Extending a lower bound as orbitals are added: one B–H σ bond and one B–N π bond of the molecule CH₆BN (SMILES BNC) with its B–H4 and B–H5 bonds stretched to 1.55 Å

The molecule CH₆BN (SMILES BNC), with its B–H4 and B–H5 bonds stretched from 1.17 to 1.55 Å. Bond lengths in Å: B–N 1.38. We keep 4 electrons in 4 localized RHF/cc-pVDZ orbitals, and freeze the other 20. Filled in the mean field: 1 = σ(B–H5), 2 = π(B–N). Empty: 3 = σ*(B–H5), 4 = π*(B–N).

Let a_p and b_p remove an up and a down electron from orbital p, and E_pq = a_p†a_q + b_p†b_q. Then H = Σ h_pq E_pq + ½ Σ (pq|rs) (E_pq E_rs − δ_qr E_ps) is defined by these rounded integrals, with h_pq = h_qp and (pq|rs) = (qp|rs) = (rs|pq). Any others are set to zero. That can drop small repulsion integrals, apart from their mean field, which we add to h. With that and the rounding, this H is only a model of the active space. Energies are in millihartree.
h11 = −1518, h22 = −1529, h33 = −1066, h44 = −1158, h13 = −63, h24 = 29
(11|11) = 547, (11|22) = 253, (11|33) = 523, (11|44) = 346, (22|22) = 568, (22|33) = 284, (22|44) = 399, (33|33) = 543, (33|44) = 381, (44|44) = 456
(12|12) = 3, (13|13) = 138, (14|14) = 25, (23|23) = 4, (24|24) = 86, (34|34) = 26
(11|13) = −37, (11|24) = 44, (22|13) = 52, (22|24) = −108, (33|13) = −20, (33|24) = 46, (44|13) = 84, (44|24) = 19
(12|14) = 9, (12|23) = 3, (12|34) = 8, (13|24) = 16, (14|23) = 8, (14|34) = 24, (23|34) = 9

We have numbered the empty orbitals roughly in order of falling occupation, from a preliminary diagonalization of the whole active space. We begin with orbitals 1 to 3, dropping every term of H that has another, and then bring back orbital 4. H, E₀, the operators and the sums over orbitals always refer to the orbitals kept so far.

E₀ is the lowest energy of this finite-basis H for 4 electrons with total spin 0. ⟨H⟩ is linear in the moments γ_pq = ⟨E_pq⟩ and Γ(pq|rs) = ⟨E_pq E_rs⟩ − δ_qr γ_ps, the spin-free one- and two-electron reduced density matrices (RDMs). As H is real, we can take the state to be real, with γ_pq = γ_qp and Γ(pq|rs) = Γ(rs|pq) = Γ(qp|sr). Minimizing ⟨H⟩ over all values of the moments that meet a chosen set of necessary conditions is a semidefinite program, and gives a lower bound (the variational 2-RDM method, or bootstrap).

Our operators are the excitations E_pq, the triplet excitations M_pq = √6 b_p†a_q, the singlet pairs S_pq = b_q a_p + b_p a_q, the triplet pairs T_pq = √6 a_q a_p, the hole pairs S† and T†, and c_p = √2 a_p and c†. The square roots only clear fractions. Averaging a state over all directions of its spin leaves γ and Γ unchanged, so we always do so, for trial states too. Then γ and Γ determine the averages of our operators' products. Normal ordering gives
⟨E_pq†E_rs⟩ = δ_pr γ_qs + Γ(qp|rs)
⟨M_pq†M_rs⟩ = 3δ_pr γ_qs − Γ(qp|rs) − 2Γ(qs|rp)

The N-representability conditions that we impose are:
- Sum rules, two for the number of electrons and one for the total spin: Σ γ_pp = 4, Σ_r Γ(pq|rr) = 3γ_pq and Σ_r Γ(pr|rq) = 0.
- Box bounds: 0 ≤ γ_pp ≤ 2, 0 ≤ Γ(pp|qq) ≤ 4, and any other γ is within ±1 and Γ within ±2.
- ⟨A†A⟩ ≥ 0 for each single operator A above.
- The square O†O has ⟨O†O⟩ ≥ 0 for every real combination O of the operators in a chosen basis, so that their moment matrix ⟨A†B⟩ is positive semidefinite. It has a block for each type of operator, and the constant 1 counts as type E. Complete blocks give the P (S, T), Q (S†, T†) and G (E, M) conditions. With only two holes, as at the start, Q alone would already be exact.

This H is small enough to diagonalize, so we do that first. To make a trial state, we take the main kets of the exact lowest state, and optimize and round their amplitudes. This trial state, which we don't normalize, gives an upper bound. In its kets, pq creates the singlet pair a_p†b_q† + a_q†b_p†, and pp creates a_p†b_p†.
ψ = 100|11 22⟩ − 13|22 33⟩
Its energy is U ≈ −3991.299, and its correlation energy, counted from its first ket, is 18.3. The orbitals hold 1.97, 2.00 and 0.03 electrons. By the gap we mean U minus the lower bound, and by a gain or loss a rise or fall of the lower bound. We also solve with complete blocks beforehand, and use that bound and E₀ to judge our progress and decide when to stop.

We start with the operators that come nearest to annihilating ψ, those whose ⟨A†A⟩ in ψ is under 0.1 times its average over all states with this number and spin:
Block E: E12, E13, E21, E23, E33
Block M: all but M31 and M32
Block S: S13, S23, S33
Block S†: all but S33†
Block T: T13, T23
Block c: c3
Block c†: c1†, c2†
The bound is then −4259.0.

At each step we look for single operators or small groups that would rule out the current minimizer, and shortlist them, mainly by cheap estimates that use ψ. We try each candidate by solving again, and keep the one that raises the bound most per operator. Those that we show or work through are picked afterwards: the winner, and a sample that favours large gains and violations. Choices are made before rounding, and ties or very near ties are broken arbitrarily. Gains, losses and computed bounds follow from the rounded gaps, so a very small gain or loss shows as zero. Moments, matrix entries, weights and other diagnostics are each rounded from unrounded values, so they can disagree in the last digits, or show as zero when small. Numbers are computed in floating point unless they are called proved. Proved bounds are rounded outwards, and the windows between them come from the printed numbers, as do percentages. By the minimizer we mean the optimal moments, taken near their analytic centre if they aren't unique.

The dual solution is a certificate: it writes ⟨H⟩ as the bound plus nonnegative terms, such as weighted squares. A term's slack is its value in ψ, so the slacks add up to the gap and show where the bound, or ψ, falls short. In a tight certificate, an operator's square can therefore have a large weight only if the operator nearly annihilates ψ. A certificate's split into squares isn't unique, so squares that we quote in different places can come from different splits.

Step 1. The gap is 267.7. We try 15 candidates, and show 9.
Terms with most slack, taking at most one from each block: 138(2 + Γ(13|13)) has 241.
(a) The minimizer has Γ(23|23) = −2 (0.00 in ψ; coefficient 4 in ⟨H⟩, counting every term with this moment), γ22 = 2, γ33 = 0, Γ(22|33) = 0 and Γ(23|32) = 0. For O = M23 − 0.6 M32,
⟨O†O⟩ = [3γ33 − 2Γ(22|33) − Γ(23|32)] + 0.36[3γ22 − 2Γ(22|33) − Γ(23|32)] + 3.6Γ(23|23) = 0.00 + 2.16 − 7.20 = −5.04, against 2.1 in ψ.
Adding M32 would constrain Γ(23|23) and Γ(13|22), whose box-bound terms have slack 8 + 1 = 9. It gains 10.0. The new minimizer satisfies this square mainly by moving Γ(23|23) from −2 to 0.00.
(b) The minimizer has Γ(13|13) = −2 (−0.26 in ψ; coefficient 138 in ⟨H⟩), γ11 = 2, Γ(11|33) = 0 and Γ(13|31) = 0. For O = M13 − 0.6 M31,
⟨O†O⟩ = [3γ33 − 2Γ(11|33) − Γ(13|31)] + 0.36[3γ11 − 2Γ(11|33) − Γ(13|31)] + 3.6Γ(13|13) = 0.00 + 2.16 − 7.20 = −5.04, against 1.3 in ψ.
Adding M31 would constrain Γ(13|13), Γ(13|22) and γ13, whose box-bound terms have slack 241 + 1 + 1 = 243. It gains 259.7.
(c) For O = E13 + 0.6 E31,
⟨O†O⟩ = [γ33 + Γ(13|31)] + 0.36[γ11 + Γ(13|31)] + 1.2Γ(13|13) = 0.00 + 0.72 − 2.40 = −1.68, against 0.43 in ψ.
Adding E31 would constrain Γ(13|13) and γ13, whose box-bound terms have slack 241 + 1 = 242. It gains 247.6.
Gains from other candidates: the constant → 2.0; E11 → 2.0; E22 → 2.0; S11 → 259.7; S33† → 267.7; c1 → 2.0.
We keep S33†, which puts a singlet pair into σ*(B–H5). To see why S11† and S33† go together, note that S11†|22 33⟩ = S33†|11 22⟩. These kets have amplitudes −13 and 100 in ψ, so they cancel in S11† + 0.13 S33†. Its square averages to 0 in ψ, against 0.066 for S11† alone. The new certificate has S33† in the square of S11† + 0.13 S33† + 0.03 S22† + …, with weight 260, and its cross terms with S33† supply all of the coefficient 138 of Γ(13|13) in ⟨H⟩.

With 1 operator added, the gap is 0.020. We stop here, and accept this gap against the 0.020 that complete blocks would leave. We try removing each operator in turn, and drop 20 that add little. We keep these, with a gap of 0.020:
Complete blocks: S†

The sum-of-squares certificate for the conditions that we chose, rounded to rational numbers and verified in exact arithmetic, proves E₀ ≥ −3991.320.

With the trial state, we have proved −3991.320 ≤ E₀ ≤ −3991.298, a window of 0.022, or 0.12% of ψ's correlation energy. Our earlier diagonalization gave E₀ ≈ −3991.319, so the lower bound is off by 0.001 and the upper by 0.021.

Now bring back orbital 4, π*(B–N). That can lower E₀, so the last lower bound need not hold.

As before, we first diagonalize H, solve with complete blocks, and make a trial state:
ψ = 200|11 22⟩ − 26|22 33⟩ − 19|11 44⟩ + 5|11 24⟩ − 4|22 44⟩ + 3|12 34⟩ + 3|33 44⟩
Its energy is U ≈ −4000.688, and its correlation energy, counted from its first ket, is 28. The orbitals hold 1.97, 1.98, 0.03 and 0.02 electrons.

With the basis that we have, the bound is −5901.

No operator in the basis acts on the new orbital yet. So for as long as box bounds account for over 30% of the gap, we try whole classes of operators that do, and keep the class that gains most per operator if it closes at least a fifth of the gap. The gap is 1900.
The off-diagonal moments that lower the minimizer's energy most, relative to ψ, are Γ(22|24) = 2 (0.05 in ψ; coefficient −216 in ⟨H⟩), Γ(13|44) = −1.24 (0.00 in ψ; coefficient 168 in ⟨H⟩), Γ(24|33) = −2 (0.00 in ψ; coefficient 92 in ⟨H⟩) and Γ(11|24) = −2 (0.09 in ψ; coefficient 88 in ⟨H⟩).
add | gain
E14, E24, E34 | 80
E14, E24, E34, E41, E42, E43, E44 | 487
E41, E42, E43 | 3
M14, M24, M34 | 198
M14, M24, M34, M41, M42, M43, M44 | 700
M41, M42, M43 | 220
S14, S24, S34, S44 | 298
S14†, S24†, S34†, S44† | 1693
T14, T24, T34 | 0
T14†, T24†, T34† | 47
We keep S14†, S24†, S34† and S44†.

The gap is 207.1.
Terms with most slack: the square of S33† + 0.92 S11† + 0.89 S44† − 0.29 S13† + … with weight 8.7 has 51; 22(2 + Γ(13|44)) has 44.
add | gain
E14, E24, E34 | 27.2
E14, E24, E34, E41, E42, E43, E44 | 75.5
E41, E42, E43 | 24.8
M14, M24, M34 | 51.0
M14, M24, M34, M41, M42, M43, M44 | 105.2
M41, M42, M43 | 37.8
S14, S24, S34, S44 | 36.8
T14, T24, T34 | 37.7
T14†, T24†, T34† | 31.2
We keep M14, M24 and M34.

The gap is 156.1.
Slack in each block or other part of the certificate, leaving out any that rounds to zero: box bounds 72, single operators 3, S† 81.
add | gain
E14, E24, E34 | 11.6
E14, E24, E34, E41, E42, E43, E44 | 65.9
E41, E42, E43 | 13.2
M41, M42, M43 | 52.3
M41, M42, M43, M44 | 54.2
S14, S24, S34, S44 | 27.6
T14, T24, T34 | 11.4
T14†, T24†, T34† | 5.4
We keep M41, M42 and M43.

The gap is 103.8.
Terms with most slack: 16(2 − Γ(12|43)) has 32; 16(2 + Γ(13|24)) has 32; the square of S14† + 0.24 S34† + 0.23 S23† + 0.04 S12† with weight 134 has 18.
add | gain
E14, E24, E34 | 10.0
E14, E24, E34, E41, E42, E43, E44 | 13.9
E41, E42, E43 | 4.0
M44 | 1.9
S14, S24, S34, S44 | 23.0
T14, T24, T34 | 9.2
T14†, T24†, T34† | 0.1
We keep S14, S24, S34 and S44.

We try the classes once more, but the one that gains most per operator would close less than a fifth of the gap, so we leave it out.

Step 1. The gap is 80.8. We try 22 candidates, and show 9.
Slack by part: box bounds 71, M 4, S 2, S† 4.
(a) The minimizer has Γ(13|42) = −2 (0.01 in ψ; coefficient 32 in ⟨H⟩), Γ(13|24) = −2 (−0.03 in ψ; coefficient 32 in ⟨H⟩), γ22 = 1.96, γ33 = 0.04, γ44 = 0.06, Γ(13|31) = 0, Γ(24|24) = −0.26 and Γ(24|42) = −0.01. For O = E13 + 0.8 E24 + 0.5 E42,
⟨O†O⟩ = [γ33 + Γ(13|31)] + 0.64[γ44 + Γ(24|42)] + 0.25[γ22 + Γ(24|42)] + 1.6Γ(13|42) + Γ(13|24) + 0.8Γ(24|24) = 0.04 + 0.03 + 0.49 − 3.20 − 2.00 − 0.21 = −4.85, against 0.37 in ψ.
Adding E13, E24 and E42 would constrain Γ(13|42) and Γ(13|24), whose box-bound terms have slack 32 + 32 = 64. They gain 59.9.
(b) The minimizer has Γ(11|22) = 3.82, Γ(12|21) = −1.91, Γ(12|43) = 1.98, Γ(33|44) = 0.04 and Γ(34|43) = 0.03. For O = M12 − M34,
⟨O†O⟩ = [3γ22 − 2Γ(11|22) − Γ(12|21)] + [3γ44 − 2Γ(33|44) − Γ(34|43)] + 2[Γ(12|43) + 2Γ(13|42)] = 0.15 + 0.07 − 4.04 = −3.82, against 0.16 in ψ.
Adding M12 would constrain Γ(13|42) and Γ(11|24), whose box-bound terms have slack 32 + 8 = 40. It gains 37.0.
(c) The minimizer has Γ(11|33) = 0 and Γ(22|44) = 0.04. For O = M13 + M24,
⟨O†O⟩ = [3γ33 − 2Γ(11|33) − Γ(13|31)] + [3γ44 − 2Γ(22|44) − Γ(24|42)] − 2[2Γ(12|43) + Γ(13|42)] = 0.12 + 0.11 − 3.92 = −3.69, against 0.20 in ψ.
Adding M13 would constrain Γ(13|42) and Γ(13|24), whose box-bound terms have slack 32 + 32 = 64. It gains 38.1.
Gains from other candidates: E13, E24 and E31 → 59.4; M21 → 37.3; M23 → 30.6; M33 → 6.5; T14 and T23 → 30.7; T14† and T23† → 30.7.
We keep M13, which moves an electron from σ*(B–H5) to σ(B–H5) and flips its spin. Since M13 takes an electron from the nearly empty σ*(B–H5), it nearly annihilates ψ, and its square averages to only 0.10 there. The new certificate has M13 in the square of M13 + 0.18 M24 + 0.18 M42, with weight 45.

If a square averages to −v at the minimizer, forcing it up to zero should raise the bound by about kv²/2, where k is its stiffness. A new operator often gains more than that, since it allows other squares too. One extra solve gives the stiffness of every square: 1/k = gᵀ(∇²Φ)⁻¹g, where g is the gradient of that average with respect to the independent moments, and Φ = −μ Σ log det is the interior-point solver's barrier, summed over the blocks and scalar inequalities, at the central path's point with μ = gap/200. These estimates can be a poor guide, so we leave them out at steps where box bounds account for much of the gap, and out of a step's table, or its set of worked examples, if that has an estimate far above the gap.

Step 2. The gap is 42.7. We try 22 candidates, and show 8.
Slack by part: box bounds 7.7, single operators 0.2, M 19.3, S 1.5, S† 14.0.
Terms with most slack: the square of M13 + 0.18 M24 + 0.18 M42 with weight 45 has 16; 4.0(2 − Γ(11|24)) has 8.
(a) The minimizer has Γ(23|34) = 1.76 (0.00 in ψ; coefficient 18 in ⟨H⟩), γ33 = 0.08, γ44 = 0.08, Γ(22|44) = 0.01, Γ(24|33) = −1.84, Γ(24|42) = 0.01 and Γ(33|33) = 0.02. For O = M24 + M33,
⟨O†O⟩ = [3γ44 − 2Γ(22|44) − Γ(24|42)] + [3γ33 − 3Γ(33|33)] − 2[2Γ(23|34) + Γ(24|33)] = 0.21 + 0.18 − 3.36 = −2.97, against 0.06 in ψ.
Adding M33 would give the enlarged matrix the lowest eigenvalue −1.6, whose eigenvector's square has stiffness 12, which suggests a gain of 15. It gains 7.2.
(b) The minimizer has Γ(22|33) = 0.14, Γ(23|32) = −0.07, Γ(33|44) = 0.08 and Γ(34|43) = 0.05. For O = M23 − M43,
⟨O†O⟩ = [3γ33 − 2Γ(22|33) − Γ(23|32)] + [3γ33 − 2Γ(33|44) − Γ(34|43)] + 2[Γ(23|34) + 2Γ(24|33)] = 0.03 + 0.03 − 3.84 = −3.78, against 0.10 in ψ.
Adding M23 would give eigenvalue −2.1 and stiffness 18, so we expect 40. It gains 22.0.
Gains from other candidates: E12 and E14 → 7.1; M11 → 7.0; M21 → 10.0; M22 → 1.2; M31 → 7.9; T23 and T34 → 6.9.
We keep M23, which moves an electron from σ*(B–H5) to π(B–N) and flips its spin. Since M23 puts an electron into the nearly full π(B–N), it nearly annihilates ψ, and its square averages to only 0.0026 there. The new certificate has M23 in the square of M23 − 0.13 M41 − 0.05 M34 − 0.04 M43, with weight 57, and its cross terms with M23 supply 29 of the coefficient 32 of Γ(13|24) in ⟨H⟩.

Step 3. The gap is 20.73. We try 23 candidates, and show 11.
Terms with most slack: the square of M23 + 0.19 M43 − 0.13 M41 − 0.12 M34 + … with weight 51 has 4.4; the square of S11† + 0.4 S22† + 0.19 S33† + 0.1 S44† + … with weight 129 has 2.6.
(a) The minimizer has Γ(14|23) = 0.95 (−0.03 in ψ; coefficient 16 in ⟨H⟩). For A = M13, B = M24, C = M31 and D = M42,
⟨A†A⟩ = 3γ33 − 2Γ(11|33) − Γ(13|31) = 0.19
⟨A†B⟩ = −2Γ(12|43) − Γ(13|42) = −0.19, ⟨B†B⟩ = 3γ44 − 2Γ(22|44) − Γ(24|42) = 0.18
⟨A†C⟩ = −3Γ(13|13) = 1.04, ⟨B†C⟩ = −Γ(13|24) − 2Γ(14|23) = −1.05, ⟨C†C⟩ = 3γ11 − 2Γ(11|33) − Γ(13|31) = 5.81
⟨A†D⟩ = −Γ(13|24) − 2Γ(14|23) = −1.05, ⟨B†D⟩ = −3Γ(24|24) = 1.02, ⟨C†D⟩ = −2Γ(12|43) − Γ(13|42) = −0.19, ⟨D†D⟩ = 3γ22 − 2Γ(22|44) − Γ(24|42) = 5.76
So O = A − B − 0.3C + 0.3D has ⟨O†O⟩ = −0.67, against 0.49 in ψ.
Adding M31 would give eigenvalue −0.32 and stiffness 220, so we expect 11. It gains 4.21.
(b) The minimizer has Γ(13|42) = −0.229 (0.01 in ψ; coefficient 32 in ⟨H⟩), γ11 = 1.94, γ33 = 0.06, Γ(11|22) = 3.81, Γ(12|21) = −1.93, Γ(12|43) = 0.21, Γ(33|44) = 0.11 and Γ(34|43) = −0.04. For O = M43 − 0.8 M21,
⟨O†O⟩ = [3γ33 − 2Γ(33|44) − Γ(34|43)] + 0.64[3γ11 − 2Γ(11|22) − Γ(12|21)] + 1.6[Γ(12|43) + 2Γ(13|42)] = 0.00 + 0.08 − 0.40 = −0.32, against 0.13 in ψ.
Adding M21 would give eigenvalue −0.24 and stiffness 160, so we expect 4.6. It gains 4.22.
(c) The minimizer has Γ(14|23) = 0.95 (−0.03 in ψ; coefficient 16 in ⟨H⟩), Γ(14|41) = 0.00 and Γ(23|32) = 0.00. For O = E23 − 0.4 E41,
⟨O†O⟩ = [γ33 + Γ(23|32)] + 0.16[γ11 + Γ(14|41)] − 0.8Γ(14|23) = 0.06 + 0.31 − 0.76 = −0.39, against 0.34 in ψ.
Adding E23 and E41 would give eigenvalue −0.33 and stiffness 160, so we expect 8.7. They gain 4.65.
Gains from other candidates: E13, E24 and E42 → 8.42; E13 and E42 → 5.34; M11 → 1.60; M12 → 2.71; M32 → 0.41; S23 → 1.98; T12, T23 and T34 → 5.42; T12† and T34† → 4.36.
We keep M21, which moves an electron from σ(B–H5) to π(B–N) and flips its spin. The new certificate has M21 in the square of M43 − 0.46 M21 + 0.36 M23 − 0.25 M34 + …, with weight 30, and its cross terms with M21 supply 20 of the coefficient 104 of Γ(13|22) in ⟨H⟩.

Step 4. The gap is 16.51. We try 22 candidates, and show 9.
(a) The minimizer has Γ(13|24) = −0.69 (−0.03 in ψ; coefficient 32 in ⟨H⟩), γ11 = 1.94, γ33 = 0.05, γ44 = 0.07, Γ(13|13) = −0.33, Γ(13|31) = 0, Γ(13|42) = −0.04 and Γ(24|42) = −0.01. For O = E24 + 0.6 E13 + 0.4 E31,
⟨O†O⟩ = [γ44 + Γ(24|42)] + 0.36[γ33 + Γ(13|31)] + 0.16[γ11 + Γ(13|31)] + 1.2Γ(13|42) + 0.8Γ(13|24) + 0.48Γ(13|13) = 0.06 + 0.02 + 0.31 − 0.05 − 0.55 − 0.16 = −0.37, against 0.21 in ψ.
Adding E13, E24 and E31 would give eigenvalue −0.25 and stiffness 140, so we expect 4.4. They gain 5.37.
(b) The minimizer has Γ(14|23) = 0.69 (−0.03 in ψ; coefficient 16 in ⟨H⟩). For A = M13, B = M24, C = M31 and D = M42,
⟨A†A⟩ = 3γ33 − 2Γ(11|33) − Γ(13|31) = 0.14
⟨A†B⟩ = −2Γ(12|43) − Γ(13|42) = −0.10, ⟨B†B⟩ = 3γ44 − 2Γ(22|44) − Γ(24|42) = 0.14
⟨A†C⟩ = −3Γ(13|13) = 1.00, ⟨B†C⟩ = −Γ(13|24) − 2Γ(14|23) = −0.69, ⟨C†C⟩ = 3γ11 − 2Γ(11|33) − Γ(13|31) = 5.82
⟨A†D⟩ = −Γ(13|24) − 2Γ(14|23) = −0.69, ⟨B†D⟩ = −3Γ(24|24) = 0.90, ⟨C†D⟩ = −2Γ(12|43) − Γ(13|42) = −0.10, ⟨D†D⟩ = 3γ22 − 2Γ(22|44) − Γ(24|42) = 5.78
So O = A − 0.9B − 0.3C + 0.2D has ⟨O†O⟩ = −0.37, against 0.30 in ψ.
Adding M31 would give eigenvalue −0.20 and stiffness 110, so we expect 2.2. It gains 2.18.
Gains from other candidates: E13, E24 and E42 → 4.67; E13 and E42 → 3.59; M22 → 1.20; M33 → 1.29; M44 → 1.71; S22 → 1.39; T12†, T14† and T34† → 3.29.
We keep M31, which moves an electron from σ(B–H5) to σ*(B–H5) and flips its spin. Note that M13|22 33⟩ = −M31|11 22⟩. These kets have amplitudes −26 and 200 in ψ, so they cancel in M13 − 0.13 M31. Its square averages to 0.0015 in ψ, against 0.10 for M13 alone. The new certificate has M31 in the square of M13 − 0.16 M31 − 0.12 M24 + 0.05 M42, with weight 55, and its cross terms with M31 supply 52 of the coefficient 138 of Γ(13|13) in ⟨H⟩.

Step 5. The gap is 14.33. We try 22 candidates, and show 6.
Slack by part: single operators 0.2, M 9.7, S 1.2, S† 3.2.
Terms with most slack: the square of M23 + 0.36 M43 − 0.36 M34 − 0.25 M21 + … with weight 30 has 3.8; the square of S12† + 0.79 S23† + 0.19 S14† + 0.18 S34† with weight 38 has 1.7; the square of S14 + 0.79 S34 with weight 49 has 0.9.
add | lowest eigenvector of the enlarged matrix | eigenvalue −v | eigenvector's square in ψ | k | kv²/2 | gain
E13, E24, E31 | 0.8 E24 + 0.5 E13 + 0.3 E31 | −0.16 | 0.10 | 250 | 3.2 | 3.20
M32 | 0.7 M14 − 0.6 M43 + 0.3 M23 − 0.1 M32 + … | −0.038 | 0.092 | 1100 | 0.79 | 0.72
M33 | 0.7 M24 − 0.7 M33 − 0.1 M13 − 0.09 M42 + … | −0.13 | 0.012 | 120 | 1.0 | 2.21
M44 | 0.7 M24 + 0.7 M44 − 0.2 M13 − 0.1 M42 + … | −0.094 | 0.035 | 470 | 2.1 | 1.15
S22 | 0.7 S24 − 0.7 S44 − 0.2 S22 | −0.080 | 0.022 | 500 | 1.6 | 0.94
T12†, T14†, T34† | 0.7 T12† + 0.7 T14† + 0.1 T34† | −0.17 | 0.14 | 80 | 1.2 | 1.20
We keep M33, which flips the spin in σ*(B–H5).

In tables, O combines the new operators, and perhaps some already in the basis, so that its square has a negative average at the minimizer.

Steps 6 to 11, showing only what we keep:
step | gap | add | O | ⟨O†O⟩ | in ψ | gain
6 | 12.12 | E13, E31, E42 | E13 + 0.3 E42 + 0.1 E31 | −0.14 | 0.16 | 5.11
7 | 7.01 | S22 | S44 + 0.1 S22 | −0.047 | 0.0017 | 1.70
8 | 5.31 | S13 | S13 + S44 + 0.1 S22 | −0.067 | 0.0021 | 1.15
9 | 4.16 | S11, S33 | S33 + 0.6 S44 + 0.2 S11 | −0.046 | 0.026 | 0.99
10 | 3.17 | E44 | E13 + 0.4 E44 + 0.14 E31 | −0.0076 | 0.0064 | 0.36
11 | 2.813 | M44 | M44 − 0.03 M42 | −0.0068 | 0.0029 | 0.412

With 28 operators added, the gap is 2.401. We stop here to keep the program small. We try removing each operator in turn, and drop M14, M21, M23, M34, M41, M43, S14 and S34, which add little. The gap is then 2.401.

The sum-of-squares certificate for the conditions that we chose, rounded to rational numbers and verified in exact arithmetic, proves E₀ ≥ −4003.090. These are some of its main squares:
weight | operator | slack
243 | E13 + 0.14 E31 + 0.07 E44 + 0.04 E42 | 0.46
118 | S22† − 0.7 S24† + 0.08 S44† + … | 0.04
83 | S11† − 0.57 S13† + 0.13 S33† + 0.05 S24† + … | 0.10
78 | S44 + 0.17 S13 + 0.1 S22 + 0.08 S33 + … | 0.07
41 | S33 − 0.93 S13 + 0.15 S11 + 0.11 S24 | 0.09
Note that E13|22 33⟩ = E31|11 22⟩. These kets have amplitudes −26 and 200 in ψ, so they cancel in E13 + 0.13 E31. Its square averages to 0.00050 in ψ, against 0.034 for E13 alone.

With the trial state, we have proved −4003.090 ≤ E₀ ≤ −4000.688, a window of 2.402, or 8.6% of ψ's correlation energy. Our earlier diagonalization gave E₀ ≈ −4000.790, so the lower bound is off by 2.300 and the upper by 0.102.

Here is a summary, with the gaps that complete blocks would leave, alone and with the T1 and T2 conditions (⟨O†O + OO†⟩ ≥ 0 for every cubic O):
orbitals | operators kept | gap | with P, Q and G | with T1 and T2 too
3 | 6 | 0.020 | 0.020 | 0.020
4 | 26 | 2.401 | 1.183 | 0.102